Certified bond orders and charges of 1,5-naphthyridine in the Hubbard model

The molecule is C₈H₆N₂, with the SMILES c1cnc2cccnc2c1. Its 10 heavy atoms, numbered in that order, have one π orbital each, and the 11 bonds are 1–2–…–10, 1–10 and 4–9. The Hamiltonian is H = −t Σ hᵢⱼ + Σ εᵢnᵢ + U Σ nᵢ↑nᵢ↓, where hᵢⱼ = Σσ (c†ᵢσ cⱼσ + h.c.) hops along a bond. Here t = 1 and U = 1, so energies are in units of t. The site energy εᵢ is −0.5 on nitrogens 3 and 8, and 0 elsewhere.

Consider the lowest state of this finite lattice model with 10 π electrons and total spin S = Sᶻ = 0, or the equal mixture if there are several. We bound its expectation values of 12 local operators X, such as h₁,₁₀, n₃, n₂↑n₂↓ and S₁·S₁₀. A bond's order is ⟨hᵢⱼ⟩/2.

Bounds are rounded outwards (lower ones down, upper ones up). Ratios and percentages come from the printed numbers.

The Hückel levels are −2.410, −1.746, −1.430, −1, −0.807, 0.450, 1, 1.141, 1.577 and 2.226, so 10 free electrons close a shell below a gap of 1.257. Atom by atom, the frontier orbitals are (0.28, −0.21, −0.44, 0.07, 0.43, 0.28, −0.21, −0.44, 0.07, 0.43) at −0.807 and (0.25, 0.31, −0.39, 0.06, 0.43, −0.25, −0.31, 0.39, −0.06, −0.43) at 0.450. A Lanczos vector of spin 0 over 63,504 determinants shows that the lowest singlet has ⟨H⟩ ≤ −12.4252, against −12.2646 for the best determinant found, a correlation energy of 0.1606. So that singlet's ⟨X⟩ lies between the least and greatest values over all moments that obey its ceiling on ⟨H⟩, make ⟨A†B⟩ a positive semidefinite matrix, and have ⟨A†Z⟩ = 0 for Z = Σnᵢ − 10 and the total Sᶻ and S⁺. They are also invariant under spin rotations and the symmetry (1↔6, 2↔7, 3↔8, 4↔9, 5↔10). A and B run over 1, cᵢσ, nᵢ, nᵢ↑nᵢ↓, cᵢ↑cᵢ↓ and the spins Sᵢ and the families below, together with adjoints, spin-rotated images and i ↔ j.

level | added | moments | ⟨H⟩ ≥ | room under the ceiling | room/correlation energy | seconds for all X
1 | nᵢ↓cᵢ↑ on the 10 atoms | 250 | −12.5300 | 0.1048 | 65% | 1.7
2 | Sᶻᵢcⱼ↑ + S⁻ᵢcⱼ↓ on the 11 bonds | 534 | −12.4756 | 0.0504 | 31% | 5.9
3 | Sᶻᵢcₖ↑ + S⁻ᵢcₖ↓ on the 14 pairs i, k two bonds apart; c†ⱼ↓cᵢ↑cᵢ↓ on the 11 bonds | 1786 | −12.4545 | 0.0293 | 18% | 93
4 | stationarity conditions, ⟨[H, A†B]⟩ = 0, true of any eigenstate, for A and B of the form cᵢ↑ or nᵢ↓cᵢ↑ | 1840 | −12.4501 | 0.0249 | 16% | 100

Each end of each interval on ⟨X⟩ has its own verified certificate.

X | free electrons | level 1 | level 2 | level 3 | level 4 | symmetry-averaged trial state
h₁₂ | 1.211 | [0.94, 1.43] | [1.02, 1.36] | [1.063, 1.317] | [1.150, 1.227] | 1.193
h₁,₁₀ | 1.445 | [1.16, 1.61] | [1.25, 1.56] | [1.305, 1.527] | [1.373, 1.451] | 1.428
h₂₃ | 1.417 | [1.15, 1.60] | [1.24, 1.55] | [1.291, 1.515] | [1.361, 1.437] | 1.414
h₃₄ | 1.087 | [0.83, 1.32] | [0.91, 1.25] | [0.958, 1.209] | [1.046, 1.116] | 1.083
h₄₉ | 1.047 | [0.67, 1.34] | [0.79, 1.26] | [0.854, 1.202] | [0.986, 1.073] | 1.041
h₁,₁₀ − h₄₉ | 0.398 | [0.05, 0.72] | [0.16, 0.62] | [0.224, 0.557] | [0.330, 0.438] | 0.387
n₂ | 0.899 | [0.76, 1.11] | [0.81, 1.06] | [0.8403, 1.0223] | [0.9173, 0.9454] | 0.9300
n₃ | 1.205 | [0.97, 1.33] | [1.02, 1.28] | [1.058, 1.247] | [1.137, 1.170] | 1.155
n₂↑n₂↓ | 0.202 | [0.082, 0.270] | [0.116, 0.245] | [0.131, 0.230] | [0.154, 0.196] | 0.183
n₃↑n₃↓ | 0.363 | [0.16, 0.41] | [0.208, 0.376] | [0.232, 0.359] | [0.265, 0.318] | 0.300
S₁·S₁₀ | −0.196 | [−0.53, 0.53] | [−0.315, −0.175] | [−0.291, −0.191] | [−0.276, −0.214] | −0.238
S₄·S₉ | −0.103 | [−0.52, 0.52] | [−0.209, −0.044] | [−0.182, −0.062] | [−0.166, −0.080] | −0.120

Level 1 proves that bond 1–10 has a higher order than 4–9. Level 2 proves that atom 3 has a negative π charge. Level 4 proves that the interaction lowers ⟨n₂↑n₂↓⟩, that the interaction lowers ⟨S₁·S₁₀⟩ and that atom 2 has a positive π charge. Subtracting level 4's intervals of h₁,₁₀ and h₄₉ would give [0.300, 0.465], 1.53 times as wide as bounding the difference itself. Stationarity narrows the intervals by 28% for S₄·S₉ up to 85% for n₂.

A worse trial state raises the ceiling. At level 3 the interval for h₄₉ then grows like this:

ceiling raised by | room | interval | width/√room
0 | 0.0293 | [0.854, 1.202] | 2.0
0.03 | 0.0593 | [0.775, 1.270] | 2.0
0.09 | 0.1193 | [0.663, 1.362] | 2.0
0.4 | 0.4293 | [0.305, 1.610] | 2.0

From the first row to the third, the width goes as the room to the power 0.50, near the ½ expected if the least energy at fixed ⟨X⟩ is quadratic in ⟨X⟩.